Order of two Bloch levels at k = (1, 0, 0) in a base-centred orthorhombic lattice with space group Cmme

A particle in the infinite continuum has H = −∇² + V, with

V = −0.8 C₁ − 0.5 C₂ + 0.6 C₃
C₁ = cos z
C₂ = cos 2x
C₃ = cos x sin y sin z

The coordinates are the phases bᵢ·r of the conventional cell's reciprocal basis, so ∇² = ∂x² + 1.5∂y² + 2∂z², with energies in units of ħ²b₁²/2m. Reciprocal vectors G = (h, j, l) have integer entries with h + j even, and |G|² = h² + 1.5j² + 2l².

At Bloch vector k = (1, 0, 0), sector A is odd under (x, y, z) → (−x, y, z), (x + π, −y, z) and (−x, −y, −z). Sector B is even under (−x, y, z), and odd under (x + π, −y, z) and (x + π, y, −z). Bound their lowest levels, E_A and E_B, and Δ = E_B − E_A.

Bounds are rounded outwards (lower ones down, upper ones up). Percentages, and bounds on Δ for this V, come from the printed numbers.

Term by term V ≥ −(0.8×1 + 0.5×1 + 0.6×1) = −1.9, and subdividing the cell proves V ≥ v = −1.51.

Sector A has symmetrized waves of kinetic energy 1, 3, 7, …, of which seven are needed.

function | kinetic energy t | mean square
f₁ = sin x | 1 | 1/2
f₂ = sin x cos z | 3 | 1/4
f₃ = sin 2x sin y sin z | 7.5 | 1/8
f₄ = sin 3x | 9 | 1/2
f₅ = sin x cos 2z | 9 | 1/4
f₆ = sin 3x cos z | 11 | 1/4
f₇ = sin 2x sin y sin 2z | 13.5 | 1/8

C₁f₁ = f₂
C₂f₁ = −(1/2) f₁ + (1/2) f₄
C₃f₁ = (1/2) f₃
Vf₁ = 0.25 f₁ − 0.8 f₂ + 0.3 f₃ − 0.25 f₄
C₁f₂ = (1/2) f₁ + (1/2) f₅
C₂f₂ = −(1/2) f₂ + (1/2) f₆
C₃f₂ = (1/4) f₇
Vf₂ = −0.4 f₁ + 0.25 f₂ − 0.4 f₅ − 0.25 f₆ + 0.15 f₇

So f₁ has energy θ = 1 + 0.25 = 1.25, and squared couplings (after normalization) w₂ = 0.8²/2 = 0.32, w₃ = 0.3²/4 = 0.0225 and w₄ = 0.25² = 0.0625. Orthogonal to f₁ and f₂, H ≥ t + v ≥ 7 − 1.51 = 5.49. So E = 1.085 is a lower bound if the Schur complement of H − E on f₁ and f₂ is nonnegative. Each other function lowers that by at most the product of its couplings over t + v − E, which leaves 1/2 × [[a, b], [b, c]], with
a = 0.165 − 0.0225/4.905 − 0.0625/6.405 ≥ 0.1506
c = 1.0825 − 0.08/6.405 − 0.03125/8.405 − 0.005625/10.905 ≥ 1.0657
b = −0.4
As a > 0 and ac ≥ b², E_A ≥ 1.085. From above, f₁ + u f₂ has energy (1.25 − 0.8 u + 1.625 u²)/(1 + 0.5 u²), and u = 0.37 gives E_A ≤ 1.102.

Sector B starts at t = 1, 3, 3.5, …, of which nine are needed.

function | t | mean square
g₁ = cos x | 1 | 1/2
g₂ = cos x cos z | 3 | 1/4
g₃ = sin y sin z | 3.5 | 1/4
g₄ = cos 2x sin y sin z | 7.5 | 1/8
g₅ = cos 3x | 9 | 1/2
g₆ = cos x cos 2z | 9 | 1/4
g₇ = sin y sin 2z | 9.5 | 1/4
g₈ = cos 3x cos z | 11 | 1/4
g₉ = cos 2x sin y sin 2z | 13.5 | 1/8

C₁g₁ = g₂
C₂g₁ = (1/2) g₁ + (1/2) g₅
C₃g₁ = (1/2) g₃ + (1/2) g₄
Vg₁ = −0.25 g₁ − 0.8 g₂ + 0.3 g₃ + 0.3 g₄ − 0.25 g₅
C₁g₂ = (1/2) g₁ + (1/2) g₆
C₂g₂ = (1/2) g₂ + (1/2) g₈
C₃g₂ = (1/4) g₇ + (1/4) g₉
Vg₂ = −0.4 g₁ − 0.25 g₂ − 0.4 g₆ + 0.15 g₇ − 0.25 g₈ + 0.15 g₉

Here θ = 1 − 0.25 = 0.75, and w₂ = 0.8²/2 = 0.32, w₃ = 0.3²/2 = 0.045, w₄ = 0.3²/4 = 0.0225 and w₅ = 0.25² = 0.0625. Keeping g₁ and g₂, with E = 0.557 below 3.5 − 1.51:
a = 0.193 − 0.045/1.433 − 0.0225/5.433 − 0.0625/6.933 ≥ 0.1484
c = 1.0965 − 0.08/6.933 − 0.01125/7.433 − 0.03125/8.933 − 0.005625/11.433 ≥ 1.0794
b = −0.4
As a > 0 and ac ≥ b², E_B ≥ 0.557. From above, g₁ + u g₂ has energy (0.75 − 0.8 u + 1.375 u²)/(1 + 0.5 u²), and u = 0.37 gives E_B ≤ 0.602.

So far −0.545 ≤ Δ ≤ −0.483, which already puts B lower. Now let P project on a sector's n functions of least kinetic energy, listed above or not. Ritz's upper bound ignores the rest. Schur's lower bound keeps the couplings to them, but lowers V to −1.51 among them. Aronszajn's lowers W = V + 1.51 ≥ 0 to WP(PWP)⁻¹PW, and also bounds the second level, which Temple's inequality needs.

sector | n | Ritz (upper) | Schur | Aronszajn | Temple | (upper − best lower)/splitting | time
A | 1 | 1.25 | 0.78 | 0.85 | 0.74 | 78% | 4 ms
A | 3 | 1.102 | 1.085 | 1.085 | 1.059 | 3.3% | 4 ms
A | 7 | 1.08900 | 1.08806 | 1.08809 | 1.08541 | 0.18% | 4 ms
A | 16 | 1.0882001 | 1.0881963 | 1.0881963 | 1.0881642 | 0.00074% | 5 ms
B | 1 | 0.75 | 0.41 | 0.47 | 0.33 | 54% | 4 ms
B | 3 | 0.587 | 0.570 | 0.571 | 0.540 | 3.1% | 4 ms
B | 8 | 0.5744 | 0.5729 | 0.5729 | 0.5689 | 0.29% | 4 ms
B | 20 | 0.5731124 | 0.5731090 | 0.5731091 | 0.5730793 | 0.00064% | 5 ms

Hence −0.5150910 ≤ Δ ≤ −0.5150839, and B is lower. Among all the levels at this k (uncertified), E_A is band 2 and E_B is band 1.

First-order perturbation theory gives Δ = −0.5. Second order gives 1.25 − 0.32/2 − 0.0225/6.5 − 0.0625/8 ≈ 1.0787 for A, which is provably too low, by about 1.8% of |Δ|. For B it gives 0.75 − 0.32/2 − 0.045/2.5 − 0.0225/6.5 − 0.0625/8 ≈ 0.5607, which is provably too low, by about 2.4% of |Δ|.

By Hellmann–Feynman, ⟨C⟩ is a level's slope in that term's amplitude. The means in the converged states are uncertified, and the last column is proved.

term | mean in f₁ | in state A | in g₁ | in state B | Δ without the term
C₁ | 0 | 0.35 | 0 | 0.35 | [−0.517, −0.516]
C₂ | −1/2 | −0.47 | 1/2 | 0.53 | [−0.0161, −0.0160]
C₃ | 0 | −0.01 | 0 | −0.06 | [−0.500, −0.499]